The transverse-field Ising model on an 11-site fragment of the face-centred cubic lattice, at Γ = 4

With Pauli matrices on 11 sites, H = C − Γ Σ Xᵢ and C = Σ J ZᵢZⱼ over 20 bonds:
J = 2 on 1–2, 2–7, 5–6, 5–11
J = 1 on 1–7, 2–8, 3–9, 4–9, 5–10, 6–11, 8–9, 9–10
J = −1 on 1–8, 2–3, 3–8, 4–5, 4–10, 6–10, 7–8, 10–11
Bound the lowest energy E₀.

Bounds are rounded outwards (lower ones down, upper ones up), and the values g(b) are rounded down before they are summed. Errors come from the printed bounds.

C is least, −16, in 2 configurations, such as {2,5,9} down, which frustrates 1–7, 2–3, 4–5, 6–11. So −16 − 11×4 = −60 ≤ E₀ ≤ −44, the energy with every X = 1. Give each site half of its bonds' energy, of size at most ½Σ|J|. Xᵢ anticommutes with that, so E₀ ≥ −2×√(4² + 1.5²) − 5×√(4² + 2²) − 2×√(4² + 2.5²) − 2×√(4² + 3²) ≥ −50.339.

No off-diagonal element is positive, so E₀ ≥ min Hψ/ψ over configurations, for any ψ > 0 (Barta). Take ψ = r^(C/2) with r = 0.887. If flipping site i raises C by 2bᵢ, then Hψ/ψ = Σ g(bᵢ) with g(b) = −b/2 − 4×0.887ᵇ, which is at least −4.949 at b = 6, −4.697 at 5, −4.477 at 4, −4.292 at 3, −4.148 at 2, −4.048 at 1, −4 at 0, −4.01 at −1, −4.085 at −2, −4.232 at −3, −4.462 at −4, −4.786 at −5, −5.214 at −6. The worst configuration at each value of C:
C | configurations | down spins of the worst | Hψ/ψ
−16 | 2 | {2,5,9} | 2g(5) + 3g(4) + 4g(2) + 2g(1) ≥ −47.513
−14 | 8 | {2,3,5,9} | g(6) + g(5) + g(4) + g(3) + 5g(2) + g(1) + g(−1) ≥ −47.213
−12 | 32 | {2,3,4,5,9} | 2g(6) + 2g(3) + 4g(2) + g(0) + 2g(−1) ≥ −47.094
−10 | 64 | {1,5,7,8} | g(6) + g(4) + 2g(3) + 4g(2) + 2g(−1) + g(−2) ≥ −46.707
−8 | 128 | {2,9} | g(5) + 2g(4) + 2g(3) + 2g(2) + g(1) + 2g(−2) + g(−4) ≥ −47.211
−6 | 168 | {2,3,9} | g(6) + 3g(3) + 3g(2) + g(−1) + 2g(−2) + g(−4) ≥ −46.911
−4 | 232 | {1,2,5,7,9} | g(5) + 2g(4) + 2g(2) + 3g(1) + 3g(−4) ≥ −47.477
−2 | 272 | {2,4,9} | g(5) + g(4) + 3g(2) + 2g(1) + 2g(−2) + g(−3) + g(−6) ≥ −47.33
0 | 252 | {2,3,4,9} | g(6) + g(3) + 2g(2) + g(1) + g(0) + g(−1) + 2g(−2) + g(−3) + g(−6) ≥ −47.211
2 | 280 | {3,4,5,8,9} | g(6) + g(3) + 2g(2) + 3g(−1) + g(−2) + 3g(−4) ≥ −47.038
4 | 208 | {1,2,7,9} | g(4) + 2g(3) + 2g(1) + 2g(−2) + 4g(−4) ≥ −47.175
6 | 160 | {3,9} | 2g(3) + g(2) + g(1) + 4g(−2) + g(−3) + g(−4) + g(−6) ≥ −47.028
8 | 128 | {3,4,8,10} | g(4) + 4g(1) + 6g(−4) ≥ −47.441
10 | 56 | {1,2,4,7,9} | g(2) + 3g(1) + 2g(−2) + g(−3) + 3g(−4) + g(−6) ≥ −47.294
12 | 40 | {3,4,9} | 2g(1) + g(0) + 4g(−2) + 2g(−3) + 2g(−6) ≥ −47.328
14 | 16 | {3,4,8,9} | g(1) + 2g(−1) + 3g(−2) + g(−3) + 3g(−4) + g(−6) ≥ −47.155
16 | 2 | {3,4,8,9,10} | 4g(−1) + 7g(−4) ≥ −47.274
So Barta's bound is E₀ ≥ −47.513.

The eigenvector certifies −45.95522 ≤ E₀ ≤ −45.95521. It has mean X ≈ 0.96, and weight ≈ 0.0070 on the 2 minima of C. Optimized Barta and Rayleigh bounds, with sizes counted after symmetry, and errors from that upper end relative to the 1.95521 that it gains below −44:
  log ψ ∝ C (1 parameter): −47.480 (78%) and −45.932 (1.2%)
  a weight per bond (8 parameters, 0.1 s): −46.315 (18%) and −45.9520 (0.16%)
  + ZᵢZⱼ at distance 2 (14 parameters, 0.1 s): −46.074 (6.1%) and −45.95504 (<0.01%)
  + all ZᵢZⱼ (21 parameters, 0.1 s): −46.046 (4.6%) and −45.95510 (<0.01%)
  + any function of each bᵢ (31 parameters, 0.2 s): −45.966 (0.55%) and −45.95520 (<0.01%)
Minimizing ⟨H⟩ subject only to ⟨O†O⟩ ≥ 0 needs no enumeration. It gives −46.018 (3.2%; 68 moments) with O spanned by 1 and single Paulis, −46.018 (3.2%; 170 moments) with bond ZZ too and −45.95527 (<0.01%; 1152 moments, 2 s) with all bond strings.

The two simple lower bounds at other fields, each retuned, with wC shared out among the sites and the rest bounded by C's minimum:
Γ | w | anticommutation ≥ | r | Barta ≥ | E₀ ≤
0.25 | 0.1 | −18.08 | 0.535 | −16.64 | −16.16
1 | 0.4 | −24.29 | 0.705 | −20.49 | −18.47
3 | 1 | −41.04 | 0.8555 | −37.49 | −35.59
10 | 1 | −112.72 | 0.9515 | −111.46 | −110.79